Casimir bounds for a Heisenberg magnet on an infinite chain of linked squares

Site i has spin sᵢ and spin vector Sᵢ (ħ = 1). H is the sum of h over all shifts of the site numbers by multiples of 4. Enclose the ground-state energy per cell, e₀, for
  (a) h = 4S₁·S₂ + 4S₁·S₃ + 4S₂·S₄ + 4S₃·S₄ + 5S₄·S₅, with all spins 1/2
  (b) h = 2S₁·S₂ + 2S₁·S₃ + 2S₂·S₄ + 3S₃·S₄ + 2S₄·S₅, with all spins 1/2
  (c) h = S₁·S₂ + S₁·S₃ + S₂·S₄ + S₃·S₄ + S₄·S₅, with all spins 1
  (d) h = 2S₁·S₂ + 2S₁·S₃ + S₂·S₄ + 3S₃·S₄ + S₄·S₅, with all spins 1

(a) Giving each term its own lowest eigenvalue, e₀ ≥ −63/4. Larger blocks can do better, and the addition of angular momenta solves some of them. Translates of a term count as the same term.

If the spins of two groups of sites add up to p ≥ q, the scalar product of their spin vectors is at least −q(p + 1). Allowing stars (a site with some of its neighbours), write h as the sum of the left sides in
  3S₁·(S₂ + S₃) ≥ −3·(1/2)·2 = −3
  S₅·(S₄ + S₆ + S₇) ≥ −(1/2)·(5/2) = −5/4
  4S₄·(S₂ + S₃ + S₅) ≥ −4·(1/2)·(5/2) = −5
The shared terms add up: 3 + 1 = 4 for S₁·S₂, S₁·S₃; 1 + 4 = 5 for S₄·S₅. So e₀ ≥ −37/4 = −9.25. Allowing bipartite blocks (two groups with every bond between them) gains nothing.

For an upper bound, take the state, repeated every four sites, with
  S₂ + S₃ (spin 1) and S₁ + S₄ (spin 1) coupled to spin 0, with scalar product −2
In a group of sites at its largest spin p, Sᵢ acts as sᵢ/p times the group's spin, and an inner bond gives sᵢsⱼ. A bond between separate factors of the state gives ⟨Sᵢᶻ⟩⟨Sⱼᶻ⟩. This gives ⟨h⟩ = 4·(−1/2) + 4·(−1/2) + 4·(−1/2) + 4·(−1/2) = −8.

Hence −9.25 ≤ e₀ ≤ −8, a gap of 16% of the trial energy's depth below the spectrum's mean (at 0). A ring of 12 sites gives −8.548 (uncertified).

(b) Term by term, e₀ ≥ −33/4.

Allowing stars, write h as the sum of the left sides in
  S₁·S₂ ≥ −(1/2)·(3/2) = −3/4
  S₁·(S₂ + S₃) ≥ −(1/2)·2 = −1
  S₃·(S₁ + S₄) ≥ −1
  2S₄·(S₂ + S₃ + S₅) ≥ −2·(1/2)·(5/2) = −5/2
Here 1 + 1 = 2 for S₁·S₂, S₁·S₃; 1 + 2 = 3 for S₃·S₄. So e₀ ≥ −21/4 = −5.25. Allowing bipartite blocks gains nothing.

For an upper bound, take the state, repeated every four sites, with
  S₂ + S₃ (spin 1) and S₁ + S₄ (spin 1) coupled to spin 0, with scalar product −2
This gives ⟨h⟩ = 2·(−1/2) + 2·(−1/2) + 2·(−1/2) + 3·(−1/2) = −9/2 = −4.5.

Hence −5.25 ≤ e₀ ≤ −4.5, a gap of 17% of the trial energy's depth below the spectrum's mean (at 0). A ring of 12 sites gives −4.691.

(c) Term by term, e₀ ≥ −10.

Allowing stars, write h as the sum of the left sides in
  S₁·(S₂ + S₃) ≥ −1·3 = −3
  S₄·(S₂ + S₃ + S₅) ≥ −1·4 = −4
So e₀ ≥ −7. Allowing bipartite blocks gains nothing.

For an upper bound, take the state, repeated every four sites, with
  S₂ + S₃ (spin 2) and S₁ + S₄ (spin 2) coupled to spin 0, with scalar product −6
This gives ⟨h⟩ = −3/2 − 3/2 − 3/2 − 3/2 = −6.

Hence −7 ≤ e₀ ≤ −6, a gap of 17% of the trial energy's depth below the spectrum's mean (at 0). A ring of 8 sites gives −6.644.

(d) Term by term, e₀ ≥ −18.

Allowing stars, write h as the sum of the left sides in
  2S₁·S₂ ≥ −2·1·2 = −4
  2S₃·(S₁ + S₄) ≥ −2·1·3 = −6
  S₄·(S₂ + S₃ + S₅) ≥ −4
Here 2 + 1 = 3 for S₃·S₄. So e₀ ≥ −14. Allowing bipartite blocks gains nothing.

For an upper bound, take the state, repeated every four sites, with
  S₂ + S₃ (spin 2) and S₁ + S₄ (spin 2) coupled to spin 0, with scalar product −6
This gives ⟨h⟩ = 2·(−3/2) + 2·(−3/2) − 3/2 + 3·(−3/2) = −12.

Hence −14 ≤ e₀ ≤ −12, a gap of 17% of the trial energy's depth below the spectrum's mean (at 0). A ring of 8 sites gives −12.588.